Three Coulomb attractions of strengths 3, 1 and 4 between masses 2, 3 and 4

In the 3D continuum (ħ = 1), three particles with masses 2, 3 and 4 have
H = p₁²/4 + p₂²/6 + p₃²/8 − 3/r₁₂ − 1/r₁₃ − 4/r₂₃.
E is the bottom of the spectrum at zero total momentum.

Final and intermediate bounds are rounded outwards (lower ones down, upper ones up), with their coefficients rounded in the safe direction and the minima after the result to the nearest. Gaps come from the printed bounds.

1. Pairs. If the momentum k is conjugate to a separation r, then ak² − g/r is a hydrogen atom, so at least −g²/(4a). A sum of such terms is at least the sum of their minima. If each particle splits its kinetic energy equally among its pairs, they get a = 5/24, 3/16, 7/48, and E ≥ −(9/(5/24) + 1/(3/16) + 16/(7/48))/4 = −4154/105 ≥ −39.57.

2. Pairs at zero total momentum. Each of these momenta is conjugate to its pair's separation, and is squared using p₁ + p₂ + p₃ = 0:
k₁₂ = 0.8p₁ − p₂/5, k₁₂² = 0.8p₁² + p₂²/5 − 0.16p₃²
k₁₃ = 0.8p₁ − p₃/5, k₁₃² = 0.8p₁² − 0.16p₂² + p₃²/5
k₂₃ = 0.45p₂ − 0.55p₃, k₂₃² = −0.2475p₁² + 0.45p₂² + 0.55p₃²
The kinetic energy is at least 0.295k₁₂² + 0.102k₁₃² + 0.275k₂₃², term by term:
p₁²: 0.8·0.295 + 0.8·0.102 − 0.2475·0.275 ≤ 1/4
p₂²: 0.2·0.295 − 0.16·0.102 + 0.45·0.275 ≤ 1/6
p₃²: −0.16·0.295 + 0.2·0.102 + 0.55·0.275 ≤ 1/8
So E ≥ −(9/0.295 + 1/0.102 + 16/0.275)/4 ≥ −24.63.

3. Local energy. The positive ψ = exp(−3.6r₁₂ − 4r₁₃/3 − 48r₂₃/7) cancels every 1/r, and by Barta's inequality E is at least the least value of
Hψ/ψ = −5.4 − 2/3 − 96/7 − 2.4·cos θ₁ − (288/35)·cos θ₂ − (16/7)·cos θ₃,
where θᵢ is the triangle's angle at i. With unit vectors eᵢ along the opposite sides, taken round the triangle, Σ wᵢ cos θᵢ = w₁w₂w₃(Σ 1/wᵢ² − |Σ eᵢ/wᵢ|²)/2. Dropping the square leaves ((288/35)·2.4/(16/7) + (288/35)·(16/7)/2.4 + 2.4·(16/7)/(288/35))/2 = 31501/3675. So E ≥ −28.36.

4. A trial state. Any state's mean energy bounds E from above. Put r₁₂ = x + y, r₁₃ = x + z, r₂₃ = y + z, with volume r₁₂r₁₃r₂₃ dx dy dz. For the weight exp(−αx − βy − γz), let Π = αβγ. In units of 1/Π³, the overlap (the integral of 1) is 2(α + β + γ)(αβ + αγ + βγ) − 4Π, and the integral of 1/r₁₂ is 2α²β² + (α + β + γ)Π. By parts, ψ = e^(−F) has ⟨p²⟩ = ⟨∇²F⟩/2. Take ψ = exp(−3r₁₂/2 − r₁₃ − 3r₂₃).
ψ² has (α, β, γ) = (5, 9, 8), Π = 360 and overlap 2·22·157 − 4·360 = 5468. 1/r₁₂ gives 2·45² + 7920 = 11970, 1/r₁₃ gives 2·40² + 7920 = 11120 and 1/r₂₃ gives 2·72² + 7920 = 18288.
Then p₁² gives (3/2)·11970 + 11120 = 29075, p₂² gives (3/2)·11970 + 3·18288 = 72819 and p₃² gives 11120 + 3·18288 = 65984. The kinetic energy is (1/4)·29075 + (1/6)·72819 + (1/8)·65984 = 110613/4 and the net attraction is 3·11970 + 11120 + 4·18288 = 120182.
Multiplying the exponents by λ gives ⟨H⟩ ≤ 5.0573λ² − 21.979λ. At λ ≈ 2.173, E ≤ −21.979²/(4·5.0573) ≤ −23.88.

Result: −24.63 ≤ E ≤ −23.88. Relative to the trial state's total binding, 23.88, the gaps are 65.7% (equal shares), 3.1% (tuned shares) and 18.8% (local energy). A large basis gives −23.94 (uncertified), 0.69 above the lower bound and 0.06 below the upper.

In the trial state at λ = 2.173, ⟨p₁²⟩ ≈ 25.108, ⟨p₂²⟩ ≈ 62.883 and ⟨p₃²⟩ ≈ 56.981. The pair terms of step 2 then average:
12: 0.295·23.546 − 3·4.7569 ≈ −7.32, against the minimum −7.63
13: 0.102·21.421 − 4.4191 ≈ −2.23, against the minimum −2.45
23: 0.275·53.423 − 4·7.2677 ≈ −14.38, against the minimum −14.55

Second case. Three particles with masses 2, 3 and 4 have
H = p₁²/4 + p₂²/6 + p₃²/8 − 3/r₁₂ − 1/r₁₃ − 6/r₂₃.

1. Pairs. If each particle splits its kinetic energy equally among its pairs, they get a = 5/24, 3/16, 7/48, and E ≥ −(9/(5/24) + 1/(3/16) + 36/(7/48))/4 = −7754/105 ≥ −73.85.

2. Pairs at zero total momentum.
k₁₂ = 7p₁/8 − p₂/8, k₁₂² = 7p₁²/8 + p₂²/8 − 7p₃²/64
k₁₃ = 0.9p₁ − p₃/10, k₁₃² = 0.9p₁² − 0.09p₂² + p₃²/10
k₂₃ = p₂/2 − p₃/2, k₂₃² = −p₁²/4 + p₂²/2 + p₃²/2
The kinetic energy is at least 0.262k₁₂² + 0.102k₁₃² + 0.286k₂₃², term by term:
p₁²: (7/8)·0.262 + 0.9·0.102 − (1/4)·0.286 ≤ 1/4
p₂²: (1/8)·0.262 − 0.09·0.102 + (1/2)·0.286 ≤ 1/6
p₃²: −(7/64)·0.262 + 0.1·0.102 + (1/2)·0.286 ≤ 1/8
So E ≥ −(9/0.262 + 1/0.102 + 36/0.286)/4 ≥ −42.51.

3. Local energy. The positive ψ = exp(−3.6r₁₂ − 4r₁₃/3 − 72r₂₃/7) cancels every 1/r, and by Barta's inequality E is at least the least value of
Hψ/ψ = −5.4 − 2/3 − 216/7 − 2.4·cos θ₁ − (432/35)·cos θ₂ − (24/7)·cos θ₃,
where θᵢ is the triangle's angle at i. With unit vectors eᵢ along the opposite sides, taken round the triangle, Σ wᵢ cos θᵢ = w₁w₂w₃(Σ 1/wᵢ² − |Σ eᵢ/wᵢ|²)/2. Here that vector's length is at least 5/12 − 35/432 − 7/24 ≥ 0, so the cosine terms are largest on a line with particle 1 in the middle, where they give 432/35 + 24/7 − 2.4 = 468/35. So E ≥ −50.30.

4. A trial state. Take ψ = exp(−r₁₂ − r₁₃ − 7r₂₃/2).
ψ² has (α, β, γ) = (4, 9, 9), Π = 324 and overlap 2·22·153 − 4·324 = 5436. 1/r₁₂ gives 2·36² + 7128 = 9720, 1/r₁₃ gives 2·36² + 7128 = 9720 and 1/r₂₃ gives 2·81² + 7128 = 20250.
Then p₁² gives 9720 + 9720 = 19440, p₂² gives 9720 + (7/2)·20250 = 80595 and p₃² gives 9720 + (7/2)·20250 = 80595. The kinetic energy is (1/4)·19440 + (1/6)·80595 + (1/8)·80595 = 226935/8 and the net attraction is 3·9720 + 9720 + 6·20250 = 160380.
Multiplying the exponents by λ gives ⟨H⟩ ≤ 5.2184λ² − 29.503λ. At λ ≈ 2.827, E ≤ −29.503²/(4·5.2184) ≤ −41.69.

Result: −42.51 ≤ E ≤ −41.69. Relative to the trial state's total binding, 41.69, the gaps are 77.1% (equal shares), 2.0% (tuned shares) and 20.7% (local energy). A large basis gives −41.79 (uncertified).

In the trial state at λ = 2.827, ⟨p₁²⟩ ≈ 28.580, ⟨p₂²⟩ ≈ 118.49 and ⟨p₃²⟩ ≈ 118.49. The pair terms of step 2 then average:
12: 0.262·26.859 − 3·5.0549 ≈ −8.13, against the minimum −8.59
13: 0.102·26.907 − 5.0549 ≈ −2.31, against the minimum −2.45
23: 0.286·111.35 − 6·10.531 ≈ −31.34, against the minimum −31.47

Third case. Three particles with masses 2, 3 and 4 have
H = p₁²/4 + p₂²/6 + p₃²/8 − 3/r₁₂ − 4/r₁₃ − 4/r₂₃.

1. Pairs. If each particle splits its kinetic energy equally among its pairs, they get a = 5/24, 3/16, 7/48, and E ≥ −(9/(5/24) + 16/(3/16) + 16/(7/48))/4 = −6254/105 ≥ −59.57.

2. Pairs at zero total momentum.
k₁₂ = 0.6p₁ − 0.4p₂, k₁₂² = 0.6p₁² + 0.4p₂² − 0.24p₃²
k₁₃ = 2p₁/3 − p₃/3, k₁₃² = 2p₁²/3 − 2p₂²/9 + p₃²/3
k₂₃ = 0.6p₂ − 0.4p₃, k₂₃² = −0.24p₁² + 0.6p₂² + 0.4p₃²
The kinetic energy is at least 0.219k₁₂² + 0.259k₁₃² + 0.227k₂₃², term by term:
p₁²: 0.6·0.219 + (2/3)·0.259 − 0.24·0.227 ≤ 1/4
p₂²: 0.4·0.219 − (2/9)·0.259 + 0.6·0.227 ≤ 1/6
p₃²: −0.24·0.219 + (1/3)·0.259 + 0.4·0.227 ≤ 1/8
So E ≥ −(9/0.219 + 16/0.259 + 16/0.227)/4 ≥ −43.34.

3. Local energy. The positive ψ = exp(−3.6r₁₂ − 16r₁₃/3 − 48r₂₃/7) cancels every 1/r, and by Barta's inequality E is at least the least value of
Hψ/ψ = −5.4 − 32/3 − 96/7 − 9.6·cos θ₁ − (288/35)·cos θ₂ − (64/7)·cos θ₃,
where θᵢ is the triangle's angle at i. Dropping the square leaves (9.6·(64/7)/(288/35) + 9.6·(288/35)/(64/7) + (64/7)·(288/35)/9.6)/2 = 49876/3675. So E ≥ −43.36.

4. A trial state. Take ψ = exp(−r₁₂ − 3r₁₃/2 − 2r₂₃).
ψ² has (α, β, γ) = (5, 6, 7), Π = 210 and overlap 2·18·107 − 4·210 = 3012. 1/r₁₂ gives 2·30² + 3780 = 5580, 1/r₁₃ gives 2·35² + 3780 = 6230 and 1/r₂₃ gives 2·42² + 3780 = 7308.
Then p₁² gives 5580 + (3/2)·6230 = 14925, p₂² gives 5580 + 2·7308 = 20196 and p₃² gives (3/2)·6230 + 2·7308 = 23961. The kinetic energy is (1/4)·14925 + (1/6)·20196 + (1/8)·23961 = 80739/8 and the net attraction is 3·5580 + 4·6230 + 4·7308 = 70892.
Multiplying the exponents by λ gives ⟨H⟩ ≤ 3.3508λ² − 23.536λ. At λ ≈ 3.512, E ≤ −23.536²/(4·3.3508) ≤ −41.32.

Result: −43.34 ≤ E ≤ −41.32. Relative to the trial state's total binding, 41.32, the gaps are 44.2% (equal shares), 4.9% (tuned shares) and 4.9% (local energy). A large basis gives −41.36 (uncertified).

Since ⟨k²⟩ ≥ ⟨1/r⟩², step 2 also shows that the true ground state has Σ a(⟨1/r⟩ − g/(2a))² ≤ 43.34 − 41.32 = 2.02. Hence
⟨1/r₁₂⟩ lies within √(2.02/0.219) of 3/(2·0.219), so between 3.81 and 9.89; the trial state has 6.51.
⟨1/r₁₃⟩ lies within √(2.02/0.259) of 4/(2·0.259), so between 4.92 and 10.52; the trial state has 7.26.
⟨1/r₂₃⟩ lies within √(2.02/0.227) of 4/(2·0.227), so between 5.82 and 11.80; the trial state has 8.52.